Certifying the spin gap of a C₁₀H₁₀ hydrocarbon with one pentagon in the Pariser–Parr–Pople model

The molecule is C₁₀H₁₀, with the SMILES C=CC1=CC=C(C=C)C1=C. Its 10 carbons, numbered in that order, have one π orbital each, and the 10 bonds are 1–2–…–8, 9–10, 3–9 and 6–9. The Hamiltonian is H = −Σ tᵢⱼhᵢⱼ + U Σ nᵢ↑nᵢ↓ + Σ Vᵢⱼ(nᵢ − 1)(nⱼ − 1), where hᵢⱼ = Σσ (c†ᵢσ cⱼσ + h.c.) hops along a bond. The hopping tᵢⱼ is 2.2 eV on 2–3, 3–9, 4–5, 6–7 and 6–9, and 2.6 eV on the other bonds, with U = 11.26 eV. The geometry is idealized as flat, with bonds of 1.4 Å, regular rings, radial bonds from the rings and 120° angles in the chains; 1–2–3–9 and 9–6–7–8 are trans. The last sum has each pair of atoms once. At r Å apart, Vᵢⱼ is Ohno's form U/√(1 + (Ur/14.4)²) rounded to 0.01 eV, which at the shortest distances gives 7.59 eV at 1.40 Å, 5.54 eV at 2.265 Å and 5.25 eV at 2.425 Å.

For 10 π electrons in this finite lattice model, E(S) is the lowest energy with total spin S. Which spin lies lowest, and by how much?

Bounds are rounded outwards (lower ones down, upper ones up). Gaps and percentages come from the rounded numbers.

The Hückel levels are −5.480, −3.709, −2.600, −2.390, −1.096, 0.702, 2.487, 2.600, 4.518 and 4.968 eV, so 10 free electrons close a shell below a gap of 1.798 eV. Atom by atom, the frontier orbitals are (0.43, 0.18, −0.42, −0.33, 0.33, 0.42, −0.18, −0.43, 0, 0) at −1.096 eV and (0.30, −0.08, −0.33, 0.30, 0.30, −0.33, −0.08, 0.30, −0.16, 0.61) at 0.702 eV. The odd ring on atoms 3, 4, 5, 6 and 9 puts the graph outside Lieb's theorem. The table has the first four of the six possible spins.

S | multiplets | free electrons | E(S) ≤ (Lanczos vector)
0 | 19,404 | −30.55 | −21.948
1 | 29,700 | −28.75 | −20.329
2 | 12,375 | −23.88 | −16.512
3 | 1,925 | −18.68 | −12.907

The trial states suggest Δ = E(1) − E(0) ≈ 1.619 eV, but a positive lower bound on Δ needs a lower bound on E(1) above −21.948 eV. We minimize ⟨H⟩ over moments for which ⟨A†B⟩ is a positive semidefinite matrix, and verify the dual solution in interval arithmetic. The sector enters as ⟨A†Z⟩ = 0 for Z = Σnᵢ − 10 and the total Sᶻ − S and S⁺, which annihilate a multiplet's top state. Moments are averaged over the symmetry (1↔8, 2↔7, 3↔6, 4↔5). Rung 0 draws A and B from 1, cᵢσ, nᵢ, nᵢ↑nᵢ↓, cᵢ↑cᵢ↓ and the spins Sᵢ, and each later rung adds a family, all together with adjoints, spin-rotated images and i ↔ j.

rung | added | moments | seconds | E(0) ≥ | E(1) ≥ | Δ ≥ | Δ ≤
0 | – | 183 and 331 | 0.4 | −30.326 | −28.633 | −6.685 | 9.997
1 | nᵢ↓cᵢ↑ on the 10 atoms | 254 and 473 | 0.5 | −25.424 | −24.089 | −2.141 | 5.095
2 | c†ᵢσ cⱼσ′ and cᵢσ cⱼσ′ on the 10 bonds | 544 and 1235 | 3.7 | −23.124 | −21.583 | 0.365 | 2.795
3 | Sᶻᵢcⱼ↑ + S⁻ᵢcⱼ↓ on the 10 bonds | 772 and 1691 | 6.3 | −22.727 | −21.283 | 0.665 | 2.398
4 | nᵢcⱼ↑ on the 10 bonds | 1134 and 2428 | 16 | −22.446 | −20.996 | 0.952 | 2.117
5 | c†ⱼ↓cᵢ↑cᵢ↓ on the 10 bonds | 1624 and 3408 | 32 | −22.361 | −20.891 | 1.057 | 2.032

Rung 2 is the first to prove Δ > 0, and the last bracket is 60% as wide as the expected gap. For the other spins, rung 1 without the condition on S⁺ gives E(S) ≥ −20.556 eV for all S ≥ 2. So the ground state is a singlet, and these bounds put every other spin at least 1.057 eV higher. The differences of each rung's two lower bounds, 1.335, 1.541, 1.444, 1.450 and 1.470 eV from rung 1 on, are only estimates. At rung 3, a rotation-invariant mixture with only ⟨S²⟩ ≥ 2 has 772 moments and gives E(1) ≥ −22.626 eV, a loss of 1.343 eV. Keeping Sᶻ = 1 but dropping the condition on S⁺ gives −21.284 eV, a loss of 0.001 eV.

Some uncertified moments at rung 5, beside the symmetry-averaged trial states', are:

moment | S = 0, optimum | S = 0, trial | S = 1, optimum | S = 1, trial
⟨Sᶻ₁⟩ | 0.000 | 0.000 | 0.154 | 0.162
⟨Sᶻ₂⟩ | 0.000 | 0.000 | −0.013 | −0.042
⟨Sᶻ₃⟩ | 0.000 | 0.000 | 0.159 | 0.215
⟨Sᶻ₄⟩ | 0.000 | 0.000 | 0.095 | 0.083
⟨Sᶻ₉⟩ | 0.000 | 0.000 | −0.021 | −0.069
⟨Sᶻ₁₀⟩ | 0.000 | 0.000 | 0.231 | 0.232
⟨h₁₂⟩ | 1.725 | 1.776 | 1.538 | 1.593
⟨h₂₃⟩ | 0.717 | 0.644 | 0.906 | 0.891
⟨h₃₄⟩ | 1.469 | 1.577 | 0.975 | 0.853
⟨h₃₉⟩ | 0.690 | 0.589 | 0.852 | 0.798
⟨h₄₅⟩ | 0.870 | 0.754 | 1.264 | 1.426
⟨h₉,₁₀⟩ | 1.606 | 1.698 | 1.328 | 1.439
electrons per orbital at −2.600 | 1.930 | 1.938 | 1.888 | 1.912
electrons per orbital at −2.390 | 1.893 | 1.887 | 1.836 | 1.907
electrons per orbital at −1.096 | 1.797 | 1.891 | 1.145 | 1.076
electrons per orbital at 0.702 | 0.247 | 0.155 | 0.907 | 0.958